Ground-state bootstrap of a double well coupled to a harmonic mode

On the whole of ℝ², with ħ = 1, H = ½(p_x² + p_y²) + V and
  V = 0.25(x² − 3)² + 0.5(y − x/2)².
Bound the ground energy E₀ on both sides.

Bounds, including derived ones, are rounded outwards (lower ones down, upper ones up). Widths, growth factors and percentages come from the printed numbers, and keep two significant digits.

Expanded, V = 0.25x⁴ − 1.375x² − 0.5xy + 0.5y² + 2.25. The ground state is invariant under (x, y) → (−x, −y). The partial derivatives of V are
  V_x = x³ − 2.75x − 0.5y
  V_y = −0.5x + y
Stationarity, ⟨[H, O]⟩ = 0, gives
  O = xp_x: ⟨p_x²⟩ = ⟨x⁴⟩ − 2.75⟨x²⟩ − 0.5⟨xy⟩
  O = yp_y: ⟨p_y²⟩ = −0.5⟨xy⟩ + ⟨y²⟩
  O = xp_y − yp_x: −⟨x³y⟩ − 0.5⟨x²⟩ + 3.75⟨xy⟩ + 0.5⟨y²⟩ = 0
So E₀ = ⟨ε⟩, with ε = 0.75x⁴ − 2.75x² − xy + y² + 2.25.

Every state has ⟨O†O⟩ ≥ 0, and the ground state also has ⟨O†[H, O]⟩ ≥ 0, as O cannot lower its energy. For O = ∂_x + W, with a polynomial W, these are ⟨P⟩ ≥ 0 and ⟨N⟩ ≥ 0, where
  P = xV_x + W² − W_x, N = ½V_xx − 2WV_x + 0.5|∇W|², and likewise in the other variables.

From below:
  O = ∂_x + 0.3x − 0.4y: P₁ = x⁴ − 2.66x² − 0.74xy + 0.16y² − 0.3
  O = ∂_y − 0.4x + 0.9y: P₂ = 0.16x² − 1.22xy + 1.81y² − 0.9
  ε − 0.5P₁ − 0.5P₂ = 0.25x⁴ − 1.5x² − 0.02xy + 0.015y² + 2.85
This equals 0.53 + Σ vᵀGv, where the positive pivots of G's Gaussian elimination show that it is a sum of squares:
  v = (x², 1), G = [0.25, −0.755; −0.755, 2.32], pivots ≈ 0.25, 0.040
  v = (y, x), G = [0.015, −0.01; −0.01, 0.01], pivots ≈ 0.015, 0.0033
Hence E₀ ≥ 0.53.

From below:
  O = ∂_x − 1.04x − 0.135y + 0.37x³: P₃ = 0.1369x⁶ + 0.2304x⁴ − 0.0999x³y − 2.7784x² − 0.2192xy + 0.018225y² + 1.04
  O = ∂_x − 0.385x − 0.135y + 0.305x³: N₄ = −0.61x⁶ + 2.8661125x⁴ + 0.575x³y − 0.969775x² − 1.1275xy − 0.135y² − 1.291775
  O = ∂_y − 0.646x + 0.991y + 0.05x³: P₅ = 0.0025x⁶ − 0.0646x⁴ + 0.0991x³y + 0.417316x² − 1.780372xy + 1.982081y² − 0.991
  O = ∂_y − 0.238x + 0.991y + 0.01x³: N₆ = 0.01045x⁴ − 0.02x³y − 0.24514x² + 1.467xy − 1.982y² + 1.0193625
  ε − 0.757P₃ − 0.184N₄ − 0.429P₅ − 0.0119N₆ = 0.0075342x⁶ + 0.075811545x⁴ − 0.0724516x³y − 0.644423998x² + 0.119716688xy + 0.184316726y² + 2.11341518625
This equals 1 + Σ vᵀGv:
  v = (x², 1), G = [0.101811545, −0.334211999; −0.334211999, 1.11341518625], pivots ≈ 0.10, 0.016
  v = (x³, y, x), G = [0.0075342, −0.0362258, −0.013; −0.0362258, 0.184316726, 0.059858344; −0.013, 0.059858344, 0.024], pivots ≈ 0.0075, 0.010, 8.8×10⁻⁴
Hence E₀ ≥ 1.

From above:
  O = ∂_x − 0.17x − 0.47y + 0.25x³: P₇ = 0.0625x⁶ + 0.915x⁴ − 0.235x³y − 3.4711x² − 0.3402xy + 0.2209y² + 0.17
  O = ∂_x + 0.74x − 0.08y + 0.01x³: N₈ = −0.02x⁶ − 1.42455x⁴ + 0.17x³y + 5.5922x² + 0.3xy − 0.08y² − 1.098
  O = ∂_y + 0.3x + 0.98y − 0.23x³: P₉ = 0.0529x⁶ − 0.138x⁴ − 0.4508x³y + 0.09x² + 0.088xy + 1.9604y² − 0.98
  O = ∂_y − 0.09x + y: N₁₀ = −0.09x² + 1.18xy − 2y² + 1.00405
  −ε − 0.002P₇ − 0.51N₈ − 0.13P₉ − 0.64N₁₀ = 0.003198x⁶ − 0.0073695x⁴ − 0.027626x³y − 0.0491798x² + 0.0810404xy + 0.0655062y² − 2.205552
This equals −2.36 + Σ vᵀGv:
  v = (x², 1), G = [0.0116305, −0.0390899; −0.0390899, 0.154448], pivots ≈ 0.012, 0.023
  v = (x³, y, x), G = [0.003198, −0.013813, −0.0095; −0.013813, 0.0655062, 0.0405202; −0.0095, 0.0405202, 0.029], pivots ≈ 0.0032, 0.0058, 7.3×10⁻⁴
Hence E₀ ≤ 2.36.

Give weight 1 to x and weight 2 to y and each momentum. Both conditions, for all O up to a total weight, and stationarity, for products of two such O, form a semidefinite program in the moments. Its least and greatest ⟨H⟩ bound E₀, and its duals are checked exactly. The width between the bounds is relative to the zero-point energy, E₀ − min V ≈ 1.61.

constraints | free moments | lower | upper | width | seconds
⟨V⟩ with position moments only | 4 | 0 | none | — | 0.01
weight 2, without ⟨O†[H, O]⟩ ≥ 0 | 4 | 0.59 | none | — | 0.02
weight 2 (6 operators) | 4 | 0.59 | 2.18 | 0.99 | 0.03
weight 3 (10 operators) | 8 | 1.47 | 2.18 | 0.44 | 0.05
weight 4 (20 operators) | 13 | 1.6084 | 1.654 | 0.028 | 0.09
weight 5 (30 operators) | 22 | 1.61162 | 1.630 | 0.011 | 0.2
weight 6 (50 operators) | 29 | 1.61177354 | 1.61177420 | 4.1×10⁻⁷ | 0.6
weight 7 (70 operators) | 45 | 1.61177362 | 1.61177364 | 1.2×10⁻⁸ | 2

Trial states give E₀ ≤ 1.654 (Hartree product) and E₀ ≤ 1.61177368 (44 oscillator states a variable). The bootstrap's upper bound passes the first at weight 5.

With constraints left out at weight 6, each bound's distance from the opposite end of the best interval, [1.61177362, 1.61177364], grows by the factor in brackets:

restriction | lower | upper
no product of two momenta | 1.61121 (×5600) | 1.663 (×88000)
no O above weight 2 mixes variables | 1.6105 (×13000) | 1.640 (×49000)
⟨O†[H, O]⟩ ≥ 0 only to weight 5, stationarity kept | 1.61162 (×1500) | 1.630 (×31000)
⟨O†O⟩ only to weight 5 | 1.6117704 (×32) | 1.61197 (×340)
no O of weight 6 acts on x | 1.611759 (×150) | 1.628 (×28000)

The same constraints bound other means. The further columns are uncertified.

mean of | certified at weight 6 | a loose optimum at weight 2, without ⟨O†[H, O]⟩ ≥ 0 | Hartree product state
x² | [2.38580, 2.38581] | 3.02 | 2.51
y² | [1.01717, 1.01718] | 1.11 | 1.06
xy | [1.07333, 1.07334] | 1.31 | 1.12
x⁴ | [7.97187, 7.97189] | 9.14 | 8.49
p_x² | [0.87423, 0.87425] | 0.17 | 1.02

The covariance of x and y is in [1.07333, 1.07334], so they are correlated. O = x + 0.21y − 0.08x³ has zero mean, ⟨O[H, O]⟩ ≤ 0.1791 and ⟨O²⟩ ≥ 1.6993, so E₁ − E₀ ≤ 0.106 (diagonalization gives 0.062). A Gaussian with variances 0.23 and 0.5, centred at (−1.5, −0.76), gives E₀ ≤ 1.6839, above the best upper bound by 4.5% of the zero-point energy.